Densest packings on the trillium lattice that avoid given separations

The infinite trillium lattice has sites (2,1,−1), (0,0,0), (−1,2,1), (1,−1,2), repeated with periods (4,0,0), (0,4,0) and (0,0,4), with metric R² = x² + y² + z². Each site has an occupation n = 0 or 1. Pairs fall into symmetry classes, and no two particles may form a pair of an excluded class.

class | R² | example | pairs per site
1 | 6 | (2,1,−1) to (0,0,0) | 3
2 | 14 | (0,0,0) to (3,2,1) | 6
3 | 16 | (0,0,0) to (4,0,0) | 3
4 | 22 | (0,0,0) to (−3,3,2) | 3

Bound the greatest density θ of this hard-core gas, over all configurations, when the excluded classes are {1}, {1, 2}, {1, 2, 3} or {1, 2, 3, 4}.

An inequality that holds in every state of a small cluster can be averaged over all the cluster's symmetry images. That makes it a linear constraint on θ = ⟨n⟩ in any configuration, periodic or not. Below, a, b, c, … are the values on a cluster's sites, in order, and brackets give the classes of their pairs.

Excluding {1}.
On the pair a (2,1,−1), b (0,0,0) [excluded], ⟨(1−a)(1−b)⟩ = 1 − 2θ ≥ 0. Hence θ ≤ 1/2.
On the equilateral triangle a (−2,1,−1), b (0,0,0), c (−1,2,1) [all pairs excluded], only one particle fits, so 1 − 3θ ≥ 0. Hence θ ≤ 1/3.
With particles only where z ≡ 0 mod 3 (12-site cell, space group P4₁2₁2), θ = 1/3 is attained.

Excluding {1, 2}.
On the tetrahedron a (0,0,0), b (3,2,1), c (1,3,2), d (2,1,3) [all pairs excluded], only one particle fits, so 1 − 4θ ≥ 0. Hence θ ≤ 1/4.
With particles only where x ≡ 2 mod 4 (4-site cell, space group R32), θ = 1/4 is attained.

Excluding {1, 2, 3}.
On a (0,0,−4), b (−1,−2,−3), c (−1,2,−3), d (−3,−1,−2), e (1,−1,−2), f (1,3,−2), g (−2,−3,−1), k (2,−3,−1), l (−2,1,−1), m (2,1,−1), o (0,−4,0), p (−4,0,0), r (0,0,0), s (4,0,0), t (0,4,0), u (−1,−2,1), v (3,−2,1), w (−1,2,1), β (3,2,1), γ (−3,−1,2), ζ (1,−1,2), η (1,3,2), κ (−2,1,3), ξ (2,1,3), π (0,0,4), add these lines, whose means follow the arrows:
  −(a + c + f + k + o + p + s + t + v + γ + κ + π) − 2(b + d + g + β + η + ξ) − 3(e + l + m + u + w + ζ) − 6r → −48θ
  ag + bp + do + sη + tξ + βπ − (ak + cp + fs + oγ + tκ + vπ) → 0, in a further class 4, with R² = 22
Over 778 allowed states the least sum is −6, so 1 − 8θ ≥ 0. Hence θ ≤ 1/8.
With particles only where x − y + z ≡ 2 mod 8 (8-site cell, space group R32), θ = 1/8 is attained.

Excluding {1, 2, 3, 4}. The bound θ ≤ 1/8 still holds.
With the same packing, θ = 1/8 is attained.

excluded classes | sites in the largest cluster that the bound uses | upper bound | packing's density | gap relative to that density
{1} | 3 | 1/3 | 1/3 | 0
{1, 2} | 4 | 1/4 | 1/4 | 0
{1, 2, 3} | 25 | 1/8 | 1/8 | 0
{1, 2, 3, 4} | 25 | 1/8 | 1/8 | 0